Ground-state phase diagram of the hard-core lattice gas on the triangular lattice

The infinite triangular lattice consists of the integer points (x, y), with metric R² = x² + xy + y². Each site has an occupation n = 0 or 1, and H = Σ V nᵢnⱼ − Σ μ nᵢ, counting each pair once, with couplings labelled by symmetry class. No two particles may form a pair of class 1.

class | R² | example | pairs per site
1 | 1 | (0,0) to (1,0) | 3
2 | 3 | (0,0) to (1,1) | 3
4 | 7 | (0,0) to (2,1) | 6

Bound the ground-state energy per site, E₀, for all real V₂, V₄ and μ.

With spatial averages θ = ⟨n⟩ and P = ⟨nᵢnⱼ⟩, the energy per site is E = −μθ + 3V₂P₂ + 6V₄P₄. An inequality that holds in every state of a small cluster can be averaged over all the cluster's symmetry images. That makes it a linear constraint on these moments in any configuration, periodic or not. Below, a, b, c, … are the values on a cluster's sites, in order, and brackets give the classes of their pairs.

On the 4-site cluster a (−1,−1), b (0,0), c (1,0), d (0,1) [bc, bd, cd excluded; ab in class 2; ac, ad in 4], the integer N = b+c+d−a has ⟨N⟩ = 2θ and ⟨N²⟩ = 4θ − 2P₂ − 4P₄, so N(N−1) ≥ 0 gives L₁ = θ − P₂ − 2P₄ ≥ 0.
On the 6-site cluster a (0,0), b (1,0), c (2,0), d (0,1), e (1,1), f (2,1) [ab, ad, bc, bd, be, ce, cf, de, ef excluded; cd in 2; af in 4], L₂ = ⟨(1−b)(1−c)(1−d)(1−e)(1−f) + f(1−a)(1−b)(1−d)⟩ = 1 − 4θ + P₂ − P₄ ≥ 0.
On a (0,0), b (1,0), c (2,0), d (0,1), e (1,1), f (2,1), g (0,2), k (1,2), add these lines, whose means follow the arrows:
  6a − 2(b + c + d + e + f + g + k) → −8θ
  5(ck + fg) + 2(bf + bg + cd + dk) − 6ae → 12P₂
  −6(af + ak) → −12P₄
  2(bk + cg + df) − 3(ac + ag) → 0, in a further class 3, with R² = 4
Over 28 allowed states the least sum is −2, so L₃ = 1 − 4θ + 6P₂ − 6P₄ ≥ 0.

These, with the obvious P₂ ≥ 0 and P₄ ≥ 0, enclose a polytope with 5 vertices. As E is linear, its least value at a vertex bounds E₀ from below.

vertex | k with Lₖ = 0 | θ | P₂ | P₄ | E
I | 1 | 0 | 0 | 0 | 0
II | 1, 2 | 1/3 | 1/3 | 0 | (3V₂ − μ)/3
III | 1, 2, 3 | 1/4 | 1/12 | 1/12 | (V₂ + 2V₄ − μ)/4
IV | 2, 3 | 1/4 | 0 | 0 | −μ/4
V | 1, 3 | 1/7 | 0 | 1/14 | (3V₄ − μ)/7

Periodic structures realize these:
I: the empty lattice.
II: particles only where x − y ≡ 0 mod 3 (3-site √3×√3 cell).
III: particles only where x − y ≡ 0 mod 4 (4-site cell).
IV: particles only at (0,0), with periods (2,0), (0,2) (4-site 2×2 cell).
V: particles only where 2x − y ≡ 0 mod 7 (7-site √7×√7 cell).

As all 5 are realized, the bound is always exact. A realized vertex is a ground state wherever no adjacent vertex (in brackets) is lower:
I: 3V₂ ≥ μ (II), μ ≤ 0 (IV), 3V₄ ≥ μ (V).
II: μ ≥ 3V₂ (I), 6V₄ + μ ≥ 9V₂ (III), μ ≥ 12V₂ (IV).
III: 9V₂ ≥ 6V₄ + μ (II), V₂ + 2V₄ ≤ 0 (IV), 3μ ≥ 7V₂ + 2V₄ (V).
IV: μ ≥ 0 (I), 12V₂ ≥ μ (II), V₂ + 2V₄ ≥ 0 (III), 4V₄ + μ ≥ 0 (V).
V: μ ≥ 3V₄ (I), 7V₂ + 2V₄ ≥ 3μ (III), 4V₄ + μ ≤ 0 (IV).

The last table starts from the box in which each moment has its own range, and admits the Lₖ by cluster size. It counts the region's vertices and those that a structure realizes. The searches whose results were kept took 0.09 s, with candidate clusters and inequalities already listed.

inequalities | vertices | realized | relative volume
none | 8 | 1 | 712
up to 4 sites | 4 | 1 | 59.3
up to 6 sites | 4 | 3 | 1.10
up to 8 sites | 5 | 5 | 1.00